Quantum Max Cut on a graph with 6 vertices and 8 edges, with weights

On 6 qubits, hᵢⱼ = (1 − SWAPᵢⱼ)/2 projects on a singlet. Bound the top eigenvalue λ of Σ w hᵢⱼ over the 8 edges:
w = 2 on 2–3, 2–4, 2–5, 2–6, 3–4, 5–6
w = 1 on 1–2, 4–5

Bounds are rounded outwards (lower ones down, upper ones up). Percentages come from the printed bounds, and the share of λ that the matching achieves is rounded down.

Any state's score bounds λ from below. A maximum cut, {1,3,5,6} | {2,4}, misses 2–4, 5–6, and scores 10/2 as a product state. Singlets on the matching 1–2, 3–4, 5–6 leave 1/4 on the other edges, and score 5 + 9/4 = 7.25.

From above, a star of d edges has Σh ≤ (d+1)/2, so the positive parts of 2⟨h⟩ − 1 form a fractional matching. Its dual, yᵢ + yⱼ ≥ w with y = 1 on {2…6} (0 elsewhere), gives λ ≤ (14 + 5)/2 = 9.5.

Squares of Hermitian operators are nonnegative, and expand by h² = h and {hᵢⱼ, hᵢₖ} = (hᵢⱼ + hᵢₖ − hⱼₖ)/2. Images are under (3 6)(4 5).
  (4 − 3h₁₂ − (h₂₃ + h₂₆))² = 16 − 12h₁₂ − 5(h₂₃ + h₂₆) − 1.5(h₁₃ + h₁₆) − 0.5h₃₆, weight 23
  (5 − 2h₂₄ − 3(h₃₄ + h₄₅))² = 25 − 10h₂₄ − 13.5(h₃₄ + h₄₅) − 3(h₂₃ + h₂₅) − 4.5h₃₅, weight 11, 2 images
  (3 − 2(h₂₃ + h₂₄ + h₃₄))² = 9 − 6(h₂₃ + h₂₄ + h₃₄), weight 77, 2 images
  (3 − 2(h₂₄ + h₂₅ + h₄₅))² = 9 − 6(h₂₄ + h₂₅ + h₄₅), weight 1
The weighted sum is ≥ 0, with constant 23×16 + 2×11×25 + 2×77×9 + 9 = 2313. Dropping non-edges, each coefficient of −h should reach 305w:
  1–2: 23×12 = 276, short by 29
  2–3, 2–6: 23×5 + 11×3 + 77×6 = 610
  2–4, 2–5: 11×10 + 11×3 + 77×6 + 6 = 611
  3–4, 5–6: 11×13.5 + 77×6 = 610.5
  4–5: 2×11×13.5 + 6 = 303, short by 2
Since h ≤ 1, λ ≤ (2313 + 31)/305 < 7.6853.

Diagonalization certifies 7.30277 ≤ λ ≤ 7.30278. Measured from the lower end, the stars are 30% off and these squares 5.2%. At level k of a hierarchy, a semidefinite program finds the best sum of squares of degree-k polynomials in Paulis or swaps:
  Pauli level 1 (9 moments): λ ≤ 9.3349, 28% off
  swap level 1 (34 moments): λ ≤ 7.3514, 0.67% off
  Pauli level 2 (34 moments): λ ≤ 7.3115, 0.12% off
  swap level 2 (43 moments, 0.1 s): λ ≤ 7.30278, <0.001% off

Uncertified ⟨h⟩ at swap level 1 (in brackets, the top eigenstate), for one edge of each symmetry class: 0.88 (1.00) on 1–2, 0.36 (0.25) on 2–3, 0.25 (0.25) on 2–4, 0.88 (0.99) on 3–4, 0.50 (0.36) on 4–5. The relaxation puts 4.075 on the 10 pairs within {2…6}, where a total spin ≥ 1/2 allows (5 − 1)(5 + 3)/8 = 4. That constraint alone gives 7.3092, closing 87% of the gap.

Total spin 3 scores 0. For each lower total spin S, the top eigenvalue, and its bound from swap level 1 with ⟨hS²⟩ = S(S+1)⟨h⟩ imposed:
  S = 2, irrep [5,1], dimension 6 − 1 = 5: x/2 ≈ 5.449, where x² − 12x + 12 = 0; bound 5.450
  S = 1, irrep [4,2], dimension 15 − 6 = 9: x/2 ≈ 7.032, where x⁴ − 36x³ + 460x² − 2448x + 4464 = 0; bound 7.033
  S = 0, irrep [3,3], dimension 20 − 15 = 5: x/2 ≈ 7.303, where x² − 22x + 108 = 0; bound 7.303
Only S = 0 has a bound reaching λ.

By the printed squares alone, the matching achieves 7.25/7.6853 ≥ 94.3% of λ.